A ferromagnet with one antiferromagnetic bond on a graph of seven sites and nine bonds

For spins ½, Dᵢⱼ = 1/4 − Sᵢ·Sⱼ projects a pair on its singlet. Up to which K is the polarized state, of energy 0, a ground state?
  (a) H = 2D₁₂ + D₁₃ + 2D₂₄ + D₃₅ + 2D₃₇ + D₄₇ + D₅₇ + D₆₇ − K·D₃₆
  (b) H = 3D₁₂ + 3D₂₄ + 4D₃₅ + 3D₃₆ + 3D₃₇ + 4D₄₇ + 4D₅₇ + 3D₆₇ − K·D₁₃
  (c) H = 4D₁₃ + 2D₂₄ + D₃₅ + D₃₆ + D₃₇ + 4D₄₇ + D₅₇ + D₆₇ − K·D₁₂
  (d) H = 2D₁₃ + 2D₂₄ + D₃₅ + 2D₃₆ + D₃₇ + 2D₄₇ + D₅₇ + 2D₆₇ − K·D₁₂

Bounds are rounded outwards (lower ones down, upper ones up).

(a) By the octopus inequality of Caputo, Liggett and Richthammer, a star of positive couplings obeys Σᵢ JᵢDₖᵢ ≥ Σ JᵢJⱼDᵢⱼ/ΣJ, summed over the pairs of its ends, just as a star of conductances equals a mesh. Remove sites 1, 2, 4, 5 and 7 in turn:
  2D₁₂ + D₁₃ ≥ (2/3)D₂₃
  (2/3)D₂₃ + 2D₂₄ ≥ (1/2)D₃₄
  (1/2)D₃₄ + D₄₇ ≥ (1/3)D₃₇, making (7/3)D₃₇
  D₃₅ + D₅₇ ≥ (1/2)D₃₇, making (17/6)D₃₇
  (17/6)D₃₇ + D₆₇ ≥ (17/23)D₃₆
So H ≥ (17/23 − K)D₃₆, whatever the number of flipped spins.

One flipped spin with amplitudes cᵢ has 2⟨ψ|Dᵢⱼ|ψ⟩ = (cᵢ − cⱼ)². Take the network's voltages, in reverse order: c₃ = 23, c₆ = 0,
  c₇ = (17c₃ + 6c₆)/23 = 17
  c₅ = (c₃ + c₇)/2 = 20
  c₄ = (2c₇ + c₃)/3 = 19
  c₂ = (3c₄ + c₃)/4 = 20
  c₁ = (2c₂ + c₃)/3 = 21
Then 2⟨ψ|H|ψ⟩ = 2·1² + 2² + 2·1² + 3² + 2·6² + 2² + 3² + 17² − 23²K = 391 − 529K. The threshold is exactly K = 17/23 ≈ 0.7391.

Subtracting the mean of c leaves this unchanged, and makes the squared norm 2420 − 120²/7 = 2540/7. At K = 1, then, the ground-state energy is at least 17/23 − 1 = −6/23 ≥ −0.2609 and at most (391 − 529)/(2·(2540/7)) = −483/2540 ≤ −0.1901. Numerically (uncertified) it is −0.199.

(b) Remove sites 2, 4, 5, 6 and 7 in turn:
  3D₁₂ + 3D₂₄ ≥ (3/2)D₁₄
  (3/2)D₁₄ + 4D₄₇ ≥ (12/11)D₁₇
  4D₃₅ + 4D₅₇ ≥ 2D₃₇, making 5D₃₇
  3D₃₆ + 3D₆₇ ≥ (3/2)D₃₇, making (13/2)D₃₇
  (12/11)D₁₇ + (13/2)D₃₇ ≥ (156/167)D₁₃
So H ≥ (156/167 − K)D₁₃.

The voltages are c₁ = 167, c₃ = 0,
  c₇ = (143c₃ + 24c₁)/167 = 24
  c₆ = (c₃ + c₇)/2 = 12
  c₅ = (c₃ + c₇)/2 = 12
  c₄ = (8c₇ + 3c₁)/11 = 63
  c₂ = (c₁ + c₄)/2 = 115
Then 2⟨ψ|H|ψ⟩ = 3·52² + 3·52² + 4·12² + 3·12² + 3·24² + 4·39² + 4·12² + 3·12² − 167²K = 26052 − 27889K. The threshold is exactly K = 156/167 ≈ 0.9341.

The squared norm becomes 45947 − 393²/7 = 167180/7. At K = 1, then, the ground-state energy is at least 156/167 − 1 = −11/167 ≥ −0.0659 and at most (26052 − 27889)/(2·(167180/7)) ≤ −0.0384. Numerically it is −0.039.

(c) Remove sites 4, 5, 6, 3 and 7 in turn:
  2D₂₄ + 4D₄₇ ≥ (4/3)D₂₇
  D₃₅ + D₅₇ ≥ (1/2)D₃₇, making (3/2)D₃₇
  D₃₆ + D₆₇ ≥ (1/2)D₃₇, making 2D₃₇
  4D₁₃ + 2D₃₇ ≥ (4/3)D₁₇
  (4/3)D₁₇ + (4/3)D₂₇ ≥ (2/3)D₁₂
So H ≥ (2/3 − K)D₁₂.

The voltages are c₁ = 6, c₂ = 0,
  c₇ = (c₂ + c₁)/2 = 3
  c₃ = (2c₁ + c₇)/3 = 5
  c₆ = (c₃ + c₇)/2 = 4
  c₅ = (c₃ + c₇)/2 = 4
  c₄ = (c₂ + 2c₇)/3 = 2
Then 2⟨ψ|H|ψ⟩ = 4·1² + 2·2² + 1² + 1² + 2² + 4·1² + 1² + 1² − 6²K = 24 − 36K. The threshold is exactly K = 2/3 ≈ 0.6667.

The squared norm becomes 106 − 24²/7 = 166/7. At K = 1, then, the ground-state energy is at least 2/3 − 1 = −1/3 ≥ −0.3334 and at most (24 − 36)/(2·(166/7)) = −21/83 ≤ −0.2530. Numerically it is −0.260.

(d) Remove sites 4, 5, 6, 3 and 7 in turn:
  2D₂₄ + 2D₄₇ ≥ D₂₇
  D₃₅ + D₅₇ ≥ (1/2)D₃₇, making (3/2)D₃₇
  2D₃₆ + 2D₆₇ ≥ D₃₇, making (5/2)D₃₇
  2D₁₃ + (5/2)D₃₇ ≥ (10/9)D₁₇
  (10/9)D₁₇ + D₂₇ ≥ (10/19)D₁₂
So H ≥ (10/19 − K)D₁₂.

The voltages are c₁ = 19, c₂ = 0,
  c₇ = (9c₂ + 10c₁)/19 = 10
  c₃ = (4c₁ + 5c₇)/9 = 14
  c₆ = (c₃ + c₇)/2 = 12
  c₅ = (c₃ + c₇)/2 = 12
  c₄ = (c₂ + c₇)/2 = 5
Then 2⟨ψ|H|ψ⟩ = 2·5² + 2·5² + 2² + 2·2² + 4² + 2·5² + 2² + 2·2² − 19²K = 190 − 361K. The threshold is exactly K = 10/19 ≈ 0.5263.

The squared norm becomes 970 − 72²/7 = 1606/7. At K = 1, then, the ground-state energy is at least 10/19 − 1 = −9/19 ≥ −0.4737 and at most (190 − 361)/(2·(1606/7)) = −1197/3212 ≤ −0.3726. Numerically it is −0.390.